An electron in a disc with a magnetic field and a Neumann wall: local-energy bounds

In effective atomic units, H = ½(−i∇ + A)² acts in the 2D continuum region r < 8, with ∂ψ/∂r = 0 at r = 8. The vector potential A_φ = 0.025r describes a uniform field B = 0.05. States go as e^(imφ). Bound E, the second level with m = 1, from both sides. Levels are counted within that sector.

Bounds, including intermediate ones, are rounded outwards (lower ones down, upper ones up). Gaps and shortfalls come from the printed numbers.

Here ½(m/r + A_φ)² = 0.5/r² + 0.025 + 0.0003125r². Since 0.025 + 0.0003125r² ≥ 0.025, and the second level without it is at least 0.222, E ≥ 0.2470.

Put r = 8x and write the radial function as r f(x). On 0 < x < 1,
  Hf = [−25x f″ − 75f′ + (80x + 64x³)f]/(3200x).
The boundary condition is f′(1) = −f(1). Any such f with one simple node and a bounded local energy e = Hf/f is the second eigenfunction of H − e, with eigenvalue 0, so E lies between the extremes of e. The node is put at x = 5/7. For e to stay finite, f needs f′(0) = 0 and f″(5/7) = −(21/5)f′(5/7).

The simplest choice is f = 9375 − 52650x² + 62440x³ − 20237x⁴ = (5 − 7x)(1875 + 2625x − 6855x² + 2891x³). Then e = (282000 − 190575x − 53550x² + 49910x³ − 54840x⁴ + 23128x⁵)/(750000 + 1050000x − 2742000x² + 1156400x³), which is least near x = 0.58 and greatest at x = 0, so 0.239 ≤ E ≤ 0.376.

Degree 6 allows:
  f = (5 − 7x)(25 + 35x − 41x² − 83x³ + 100x⁴ − 28x⁵) = 125 − 450x² − 128x³ + 1081x⁴ − 840x⁵ + 196x⁶,
  f′ = −900x − 384x² + 4324x³ − 4200x⁴ + 1176x⁵,
  f″ = −900 − 768x + 12972x² − 16800x³ + 5880x⁴,
  3200x·Hf = 100000x + 48000x² − 676600x³ + 724760x⁴ − 177520x⁵ − 75392x⁶ + 84864x⁷ − 53760x⁸ + 12544x⁹,
  e = (2500 + 4700x − 10335x² + 3650x³ + 672x⁴ − 944x⁵ + 800x⁶ − 224x⁷)/(10000 + 14000x − 16400x² − 33200x³ + 40000x⁴ − 11200x⁵).
Expand both polynomials in x^j(1 − x)^(7 − j):
j | numerator | denominator | ratio
0 | 2500 | 10000 | 0.2500
1 | 22200 | 84000 | 0.2643
2 | 70365 | 277600 | 0.2535
3 | 109975 | 444800 | 0.2472
4 | 93422 | 373200 | 0.2503
5 | 42622 | 165600 | 0.2574
6 | 9553 | 36800 | 0.2596
7 | 819 | 3200 | 0.2559
The denominators are positive, so f has no other zero and e is a weighted mean of the ratios. Rows 3 and 1 prove 0.2472 ≤ E ≤ 0.2643. Subdivision sharpens that to 0.2500 ≤ E ≤ 0.2575, with e least at x = 0.

The next level in the sector is Δ ≈ 0.347 higher. Polynomials that share a numerical solution's node, near x = 0.7126, are fitted to flatten e about its energy. Checked exactly, they give:
degree | lower | upper | gap/Δ | seconds
6 | 0.2509 | 0.2580 | 0.020 | 0.01
8 | 0.25419 | 0.25437 | 5.2e-4 | 0.02
10 | 0.2542762 | 0.2542793 | 8.9e-6 | 0.03
12 | 0.254277745 | 0.254277781 | 1.0e-7 | 0.03

At E ≈ 0.2543 the eigenfunction's series begins 1 − 3.67x² + 4.59x⁴, and f/125 begins 1 − 3.6x² − 1.02x³ + 8.65x⁴ − 6.72x⁵. The printed f of degree 6 has ⟨r⟩ ≈ 4.332, against 4.354 for the eigenfunction (both uncertified). Its bounds are 0.022 Δ apart, while its mean energy is only 3.2e-5 Δ below E (from unrounded values). With the node held at 5/7, the fit of degree 12 gives only 0.2528 ≤ E ≤ 0.2579, a gap of 0.015 Δ. The comparison bound falls short of the best upper bound by 0.021 Δ (potential's minimum).

Local-energy bounds on the same level as the outer wall moves:
outer wall's r | lower | upper
5.6 | 0.48170 | 0.48171
7.2 | 0.30497 | 0.30498
8 | 0.25427 | 0.25428
10.4 | 0.16879 | 0.16880